Nucleation of superconductivity at a surface in a stepped magnetic field

The linearized Ginzburg–Landau operator H = −∂²/∂x² + (−i∂/∂y − A(x))² + V(x) acts in the continuum half-plane, with ∂ψ/∂x = 0 at x = 0. The field B = A′ is 0 for 0 < x < 1, 0 for 1 < x < 2 and 1 for x > 2, and A(0) = 0. V is 0.5 for 0 < x < 1, and otherwise 0. Enclose E, the bottom of the spectrum.

Bounds are rounded outwards (lower ones down, upper ones up), and the least values of G and the parabolas' minima are rounded down. Gaps come from the printed numbers.

Here A = 0, 0 and x − 2 in turn. For ψ = e^(iky)f(x), the potential for f is (A − k)² + V, with lowest level E(k).

From above, take f = 12 + x − x² on 0 < x < 4, and 0 elsewhere.
x | ∫f² | ∫f′² | ∫Af² | ∫A²f²
0 to 1 | 4441/30 | 1/3 | 0 | 0
1 to 2 | 3751/30 | 13/3 | 0 | 0
2 to 4 | 1216/15 | 158/3 | 676/15 | 4048/105
The best k is ⟨A⟩ ≈ 0.1273, with energy 0.1619 + 0.1089 − 0.0162 + 0.2090 (the last from V), so E ≤ 0.464.

At k = 0.1, for any continuous F, expanding ∫(f′ + Ff)² ≥ 0 bounds E(k) by the least of G = F′ − F² + (A − 0.1)² + V.
x | F | G | least
0 to 0.25 | −0.08x | 0.43 − 0.0064x² | 0.429
0.25 to 0.5 | −0.08x | 0.43 − 0.0064x² | 0.428
0.5 to 0.75 | −0.08x | 0.43 − 0.0064x² | 0.426
0.75 to 1 | −0.08x | 0.43 − 0.0064x² | 0.423
1 to 1.25 | −0.48 + 0.4x | 0.1796 + 0.384x − 0.16x² | 0.403
1.25 to 1.5 | −0.48 + 0.4x | 0.1796 + 0.384x − 0.16x² | 0.395
1.5 to 1.75 | −0.54 + 0.44x | 0.1584 + 0.4752x − 0.1936x² | 0.397
1.75 to 2 | −0.68 + 0.52x | 0.0676 + 0.7072x − 0.2704x² | 0.400
2 to 2.25 | −0.92 + 0.64x | 4.2036 − 3.0224x + 0.5904x² | 0.392
2.25 to 2.5 | −1.1 + 0.72x | 3.92 − 2.616x + 0.4816x² | 0.390
2.5 to 2.75 | −1.2 + 0.76x | 3.73 − 2.376x + 0.4224x² | 0.390
2.75 to 3 | −1.31 + 0.8x | 3.4939 − 2.104x + 0.36x² | 0.419
above 3 | −1.61 + 0.9x | 2.7179 − 1.302x + 0.19x² | 0.487
The boundary term has the right sign, as F(0) = 0 ≥ 0, so E(0.1) ≥ 0.390, against an uncertified estimate of 0.427.

Outside −2.5 ≤ k ≤ 2.5, |A − k| ≥ 2.5 for 0 ≤ x ≤ 2. Any zero of A − k then has 2.5 magnetic lengths of uniform field on each side. Cut out with Neumann ends, that oscillator starts above 0.98|B|, and the potential is higher everywhere else, so E(k) ≥ 0.98. In between, E(k) − k² is a minimum of functions linear in k, so it's concave and lies above its chords. Fine step potentials bound E(k) at each node:
k | E(k) ≥ | parabola below E back to the last node (rounded) | its minimum
−2.5 | 6.870 | – | –
−0.4 | 0.655 | k² − 0.0595k + 0.4712 | 0.655 at −0.4
0.1 | 0.426 | k² − 0.1580k + 0.4318 | 0.425 at 0.08
0.3 | 0.454 | k² − 0.2600k + 0.4420 | 0.425 at 0.13
1 | 0.841 | k² − 0.7471k + 0.5881 | 0.448 at 0.37
1.7 | 0.988 | k² − 2.4900k + 2.3310 | 0.780 at 1.25
2.5 | 0.999 | k² − 4.1863k + 5.2146 | 0.833 at 2.09
The weakest stretch, 0.1 to 0.3, gives E ≥ 0.425.

Finite elements at k = 0.111 give E ≤ 0.426592. Adding nodes where the bound is weakest, with each E(k) bounded to five places:
nodes | weakest k | lower | gap/max abs(B) | seconds
2 | 0.59 | −2.7 | 3.1 | 0.6
4 | 1.70 | 0.355 | 0.072 | 0.9
7 | 0.13 | 0.42580 | 7.9e-4 | 1
10 | 0.11 | 0.426565 | 2.7e-5 | 2
With 10 nodes, the parabolas stay above the unrounded upper bound outside [0.1, 0.14], so any minimizing k lies there.

At k = 0.111, ⟨x⟩ ≈ 1.33, ⟨(A − k)²⟩ ≈ 0.0805 and E″ ≈ 1.7, and the regions hold 0.3900, 0.3908 and 0.2192 of the state (uncertified). The band dips at least 0.573 below the bulk Landau level 1.